Ground-state conditions on ⟨Z⟩ for the mixed-field Ising antiferromagnet on the bond-decorated martini lattice, J = (1, 1, 1), g = 1.2, h = 2

Spins 1/2 with Pauli matrices X, Y, Z sit on the infinite martini lattice with an extra site on every bond. Its 2D cell has ten sites (A1 to A3, B, C1 to C3, D1 to D3), and D2(0,1) is D2 shifted by (0,1) cells. Each cell's twelve bonds form three symmetry classes:
class 1, J₁ = 1: A1–C1, A1–C3, A2–C1, A2–C2, A3–C2, A3–C3 (making hexagons)
class 2, J₂ = 1: A1–D2, A2–D1, A3–D3 (making dimers)
class 3, J₃ = 1: B–D1, B–D2(0,1), B–D3(1,0) (making three-arm stars)
H = Σ J ZᵢZⱼ − h Σ Xᵢ − g Σ Zᵢ counts each bond once, with g = 1.2 and h = 2. Bound m(A), the mean of ⟨Z⟩ over the A sites, from both sides, for every periodic state that has the least energy per site, e.

Bounds and ranges are rounded outwards (lower ends down, upper ends up). Widths and percentages come from the printed numbers.

Let z₁, z₂, z₃ be the means of ⟨ZZ⟩ over each class, x(A), x(B), x(C), x(D) those of ⟨X⟩ over each letter's sites and m(A), m(B), m(C), m(D) those of ⟨Z⟩ over each letter's sites. Then e = 0.6 z₁ + 0.3 z₂ + 0.3 z₃ − 0.6 x(A) − 0.2 x(B) − 0.6 x(C) − 0.6 x(D) − 0.36 m(A) − 0.12 m(B) − 0.36 m(C) − 0.36 m(D). A ground state is stationary, ⟨[H, O]⟩ = 0 for any local O. It is also stable, ⟨P†[H, P]⟩ ≥ 0, as no local operator P can lower its energy (Bratteli–Kishimoto–Robinson). Both conditions are linear in the state, so they survive averaging over symmetries.

Call A1 site 0 and its neighbours C1, C3, D2 sites 1 to 3. Then
  [H, Z₀]/2i = 2Y₀
  [H, Y₀]/2i = 1.2 X₀ − 2Z₀ − X₀Z₁ − X₀Z₂ − X₀Z₃
For P = aZ₀ + ibY₀, stability reads a²(2x(A)) + 2ab(2) + b²(1.2 m(A) + 2x(A) − 2z₁ − z₂) ≥ 0 for all real a and b. In particular a = ±b gives 4x(A) + 1.2 m(A) − 2z₁ − z₂ + 4 ≥ 0 and 4x(A) + 1.2 m(A) − 2z₁ − z₂ − 4 ≥ 0.
Stationarity of Y₀Z₁, with equivalent strings merged, is
  −x(A) + 1.2 ⟨X₀Z₁⟩ + 2⟨Y₀Y₁⟩ − 2z₁ − ⟨X₀Z₁Z₂⟩ − ⟨X₀Z₁Z₃⟩ = 0.

Any state bounds e from above. These repeat a unit along the given cell vectors, perhaps with commuting or disjoint gates on top, so that interval arithmetic can evaluate them on the infinite lattice.
optimized unit | repeated by | e ≤
ten unentangled spins | (1,0) (0,1) | −2.2385
ten spins with 12 commuting gates exp(−iθSᶻSᶻ), one a bond, in local axes | (1,0) (0,1) | −2.3072
one 10-site cluster | (1,0) (0,1) | −2.2981
two 10-site clusters joined by three 4-site gates | (1,0) (1,−2) | −2.3140

The matrix ⟨P†Q⟩ over any list of operators is positive semidefinite in every state. A ground state averaged over symmetries keeps its energy, so entries can be equated under translations and 6 point operations, and many vanish or coincide by spin symmetries and time reversal. Optimizing over the remaining entries, or moments, is a semidefinite program, whose dual certificate is verified in interval arithmetic. Lists are centred on A1, B, C1 and D1, with 1 included, and reach is the sum of an operator's sites' distances from the centre, in bonds. This positivity uses X, Y, Z to reach 3 (36+39+30+33); H's own bond strings to reach 3 (6+6+6+6); other Pauli strings on bonds to reach 1 (24+24+16+16); products of spins two steps apart to reach 2 (54+54+45+45). Stability uses X, Y, Z to reach 2 (21+21+21+21); bond strings to reach 1 (27+27+18+18). The equations come from those short products O of two listed operators whose commutator needs no new moment. Each row minimizes and maximizes m(A), and also e where no trial energy is assumed.
row | constraints | moments | equations | m(A) | width, of the possible 2 | e | seconds for m(A)
1 | positivity, and e at most the unentangled state's | 1242 | 0 | −0.712 to 0.552 | 63% | ≥ −2.3154 | 3
2 | positivity, and e at most the best trial state's | 1242 | 0 | −0.234 to −0.050 | 9.2% | ≥ −2.3154 | 5
3 | positivity and stationarity, with no trial state | 1242 | 116 | −0.867 to 0.659 | 76% | −2.3154 to 2.9532 | 3
4 | row 3, and stability for P on one site | 1242 | 116 | −0.227 to 0.090 | 16% | −2.3154 to −2.2045 | 3
5 | row 3, and stability for sums of one-site operators | 1278 | 135 | −0.170 to −0.085 | 4.3% | −2.3154 to −2.2868 | 4
6 | row 5, with bond strings in those sums | 1484 | 237 | −0.151 to −0.138 | 0.65% | −2.3154 to −2.3138 | 7
7 | row 6 without stationarity | 1484 | 0 | −0.158 to −0.125 | 1.7% | −2.3154 to −2.3134 | 5
8 | row 6, and e at most the best trial state's | 1484 | 237 | −0.151 to −0.138 | 0.65% | ≥ −2.3154 | 6
9 | row 8 with longer lists | 3267 | 564 | −0.149 to −0.143 | 0.30% | ≥ −2.3151 | 52

Row 9 takes H's own bond strings to reach 5 (12+12+10+10); other Pauli strings on bonds to reach 3 (48+48+48+48); three-spin products to reach 2 (81+81+27+27) for positivity and X, Y, Z to reach 3 (36+39+30+33) for stability. The trial energy alone (row 2) leaves a window of 0.184, stability and stationarity alone (row 6) leave 0.013, and together (row 8) they leave 0.013. With no wavefunction at all, the conditions prove e ≤ −2.3138, which beats the unentangled state but not the best one.

The rows' certificates aren't printed. Row 9 gives the best lower bound on e, and a trial state the best upper one. So −2.3151 ≤ e ≤ −2.3140. Diagonalizing 10 sites with periods (1,0) (0,1) gives an uncertified −2.3156, which the lower bound rules out for the infinite lattice.
The result is −0.149 ≤ m(A) ≤ −0.143, from row 9. The unentangled state has −0.430, which is ruled out, and the best trial state has −0.149. Row 8 also bounds other symmetry-averaged means:
mean | proved range
z₁ | −0.261 to −0.254
z₂ | −0.260 to −0.250
z₃ | −0.260 to −0.251
ZZ on A1–B(0,−1) (2 steps apart) | 0.077 to 0.111
ZZ on A1–A2 (2 steps apart) | 0.090 to 0.113
ZZ on A1–C2 (3 steps apart) | −0.125 to −0.108

At other fields, row 6 needs no trial state to give:
h | m(A) | e | width of e's range, relative to its lower end
0.5 | −0.961 to 0.986 | −1.4915 to −0.9824 | 34%
1 | −0.828 to −0.694 | −1.6496 to −1.6258 | 1.4%
1.5 | −0.538 to −0.505 | −1.9259 to −1.9231 | 0.15%
2.5 | 0.026 to 0.029 | −2.7615 to −2.7608 | 0.025%
3 | 0.088 to 0.089 | −3.2274 to −3.2271 | 0.0093%
4 | 0.120 to 0.121 | −4.1833 to −4.1831 | 0.0048%